Ground-state bootstrap of a Kerr oscillator with two-photon driving

A bosonic mode a has, with no cut-off on the number of quanta,
  H = 0.25a†³a³ − 0.5a†²a² − a†a + 2(a†² + a²).
Bound its lowest eigenvalue E₀ on both sides.

Bounds, including derived ones, are rounded outwards (lower ones down, upper ones up). Widths and growth factors come from the printed numbers, and keep two significant digits.

Means are taken in a ground state, averaged over a → −a and complex conjugation, so they are real. The equation of motion is
  [a, H] = 0.75a†²a³ − a†a² + 4a† − a
For y(m, n) = ⟨a†ᵐaⁿ⟩, stationarity is the recursion
  0.75(m − n) y(m + 2, n + 2) + 0.25(m − n)(3m + 3n − 7) y(m + 1, n + 1) − 4n y(m + 1, n − 1) + 0.25(m − n)(m² + mn + n² − 5m − 5n) y(m, n) + 4m y(m − 1, n + 1) − 2n(n − 1) y(m, n − 2) + 2m(m − 1) y(m − 2, n) = 0
Some of its first cases, as ⟨[O, H]⟩ = 0, are
  O = a²: 1.5⟨a†²a⁴⟩ − 0.5⟨a†a³⟩ − 3⟨a²⟩ + 8⟨a†a⟩ + 4 = 0
  O = a†a³: 1.5⟨a†³a⁵⟩ + 2.5⟨a†²a⁴⟩ − 4⟨a⁴⟩ − 3.5⟨a†a³⟩ + 12⟨a†²a²⟩ + 12⟨a†a⟩ = 0
  O = a⁴: 3⟨a†²a⁶⟩ + 5⟨a†a⁵⟩ − 4⟨a⁴⟩ + 16⟨a†a³⟩ + 24⟨a²⟩ = 0
  O = a†a⁵: 3⟨a†³a⁷⟩ + 11⟨a†²a⁶⟩ − 4⟨a⁶⟩ + ⟨a†a⁵⟩ + 20⟨a†²a⁴⟩ + 40⟨a†a³⟩ = 0
No operator lowers the ground energy, so ⟨O†[H, O]⟩ ≥ 0:
  O = a: −0.75⟨a†³a³⟩ + ⟨a†²a²⟩ − 4⟨a²⟩ + ⟨a†a⟩ ≥ 0
  O = a†: 0.75⟨a†³a³⟩ + 1.25⟨a†²a²⟩ + 4⟨a²⟩ − 3⟨a†a⟩ − 1 ≥ 0
  O = a†a: −8⟨a²⟩ ≥ 0
  O = a²: −1.5⟨a†⁴a⁴⟩ + 0.5⟨a†³a³⟩ − 8⟨a†a³⟩ + 3⟨a†²a²⟩ − 4⟨a²⟩ ≥ 0
  O = a†²: 1.5⟨a†⁴a⁴⟩ + 11.5⟨a†³a³⟩ + 8⟨a†a³⟩ + 12⟨a†²a²⟩ + 20⟨a²⟩ − 15⟨a†a⟩ − 6 ≥ 0

For a short certificate, H equals −14.9 + Σ v†Gv, where the positive pivots of G's Gaussian elimination show that it is a sum of squares:
  v = (a², a†a, 1), G = [0.2507, −0.23664, 1.79; −0.23664, 0.2262, −1.7003; 1.79, −1.7003, 12.856], pivots ≈ 0.25, 0.0028, 0.035
    v†Gv = −0.23664(a†³a + a†a³) + 0.4769a†²a² + 1.79(a†² + a²) − 3.1744a†a + 12.856
  v = (a†a², a†²a, a, a†), G = [0.2059, 0, −0.4219, 0.3317; 0, 0.0441, −0.09506, −0.2577; −0.4219, −0.09506, 1.073, −0.1217; 0.3317, −0.2577, −0.1217, 2.044], pivots ≈ 0.21, 0.044, 0.0036, 0.0020
    v†Gv = 0.25a†³a³ + 0.23664(a†³a + a†a³) − 0.9769a†²a² + 0.21(a†² + a²) + 2.1744a†a + 2.044
So E₀ ≥ −14.9.

By themselves, squares O†O with O above degree 3 add nothing, since their leading terms can't cancel. They count in the rows that impose both ⟨O†O⟩ ≥ 0 and ⟨O†[H, O]⟩ ≥ 0. The table has the least and greatest ⟨H⟩ that the constraints allow, for all O up to a degree, from exactly checked semidefinite duals. The width between them is relative to 1.51, the best upper bound's gain over the best coherent state, whose energy is about −12.963.

constraints | free moments | lower | upper | width | seconds
squares only | 9 | −14.60 | none | — | 0.02
both, degree 3 | 11 | −14.60 | −10.65 | 2.6 | 0.06
both, degree 4 | 14 | −14.492 | −14.07 | 0.28 | 0.08
both, degree 5 | 17 | −14.47553932 | −14.459 | 0.011 | 0.1
both, degree 6 | 20 | −14.47553932 | −14.4690 | 0.0043 | 0.2
both, degree 7 | 23 | −14.47553932 | −14.47553912 | 1.3×10⁻⁷ | 0.5

A trial state with 70 oscillator states gives E₀ ≤ −14.47553931. With constraints left out at degree 5, each bound's distance from the opposite end of the best interval, [−14.47553932, −14.47553931], grows by the factor in brackets:

restriction | lower | upper
O above degree 3 only annihilates | −14.521 (×4.5×10⁶) | −12.24 (×140)
O above degree 3 has at most one creation operator | −14.4831 (×7.6×10⁵) | −14.21 (×16)
⟨O†[H, O]⟩ ≥ 0 only to degree 4, stationarity kept | −14.475630 (×9100) | −14.415 (×3.7)
⟨O†O⟩ only to degree 4 | −14.4829 (×7.4×10⁵) | −14.440 (×2.1)

With ⟨H⟩ at most the trial state's energy, the constraints bound other means, beside uncertified values.

mean of | certified at degree 5 | an optimum with squares only
a†a | [3.90234, 3.90235] | 3.92
a†²a² | [13.26965, 13.26967] | 13.33
a†² + a² | [−6.81895, −6.81894] | −6.81

The best coherent state, rounded to a = 1.8i, gives E₀ ≤ −12.945. On the Fock states |0⟩, |2⟩, |4⟩, |6⟩, |8⟩,
  H = [0, 2√2, 0, 0, 0; 2√2, −3, 4√3, 0, 0; 0, 4√3, −4, 2√30, 0; 0, 0, 2√30, 9, 4√14; 0, 0, 0, 4√14, 48],
and the vector (0.12, −0.64, 1, −0.55, 0.13) gives E₀ ≤ −14.447. The ratio ⟨a†²a²⟩/⟨a†a⟩² is in [0.8713, 0.8714], so the number distribution is narrower than Poisson's.